The mixture A₂B in a three-dimensional trap, with Coulomb forces

Two bosons A of mass 1 and one particle B of mass 6 move in ℝ³, each with p²/2m + ½mx² (ħ = ω = 1). A pair at distance r has V = 1/r for AA and V = 1/r for AB. E is the ground-state energy.

Bounds, including those on the pairs' levels, are rounded outwards (lower ones down, upper ones up). The gap and its percentage come from the printed numbers.

The total mass is 2 + 6 = 8. Post's identity makes H − 3/2 a sum of pair terms ½wp² + ½kr² + V, with k = mm′/8 and w = (m + m′)²/(8mm′). Bazley's projection certifies their levels.
pair | number | k | w | √(wk) | first order | level ≥
AA | 1 | 1/8 | 1/2 | 0.2500 | 0.3750 + 0.7979 | 0.9807
AB | 2 | 3/4 | 49/48 | 0.8750 | 1.3125 + 1.0447 | 2.2326
So E ≥ 1.5 + 0.9807 + 2 × 2.2326 = 6.9459.

The internal kinetic energy of A₂ can be reshared, since any normalized mix of pᵢ − P/N, pⱼ − P′/N′ and two species' relative momentum is conjugate to r, with P and P′ their total momenta. A share s from N bosons of total mass M gives like pairs w = 4s/M, and n unlike pairs √w = Σ√(s(N − 1)²/Mn) + √((M + M′)²/8MM′n). A gives 0.19 (was 1/4) to AA and 0.81 (was 3/4) to AB (0.37 s to optimize).
pair | w, rounded down | √(wk) | first order | level ≥
AA | 0.19 × 2 ≥ 0.38000 | 0.2179 | 0.3269 + 0.8545 | 0.9492
AB | [√(0.81 × 1/4) + √(1/3)]² ≥ 1.0554 | 0.88969 | 1.3345 + 1.0360 | 2.2495
Now E ≥ 1.5 + 0.9492 + 2 × 2.2495 = 6.9482.

From above take exp(−½Σar²), with a = 0.037 for AA and 0.55 for AB. A pair has ⟨r²⟩ = (3/2)R and ⟨1/r⟩ = 2/√(πR), where R is its resistance in a network of conductances a. Modes within A have stiffness 2 × 0.037 + 1 × 0.55 = 0.624. Energies are rounded up.
pair | R | (3/4)a(1/m + 1/m′) | (3/4)kR | ⟨V⟩ | all such pairs
AA | 2/0.624 ≈ 3.205 | 0.0555 | 0.3005 | 0.6303 | 0.9863
AB | (1/2)/0.624 + 1/1.100 ≈ 1.7104 | 0.4813 | 0.9621 | 0.8628 | 4.6124
With the centre of mass, E ≤ 7.0987.

So 6.9482 ≤ E ≤ 7.0987. The gap 0.1505 is 6.4% of the trial state's Σ|⟨V⟩| = 2.36, and resharing gained little. Gaussians of the unrounded widths overshoot the reshared levels by totals of 0.0705 for AA and 0.0764 for AB, leaving 0.0036 for the trial state's extra kinetic energy and rounding.

Scaling every V gives:
V for AB | A's share to AB | Post | reshared | upper
0.2/r | 0.79 | 5.054 | 5.055 | 5.064
4/r | 0.77 | 12.068 | 12.068 | 13.060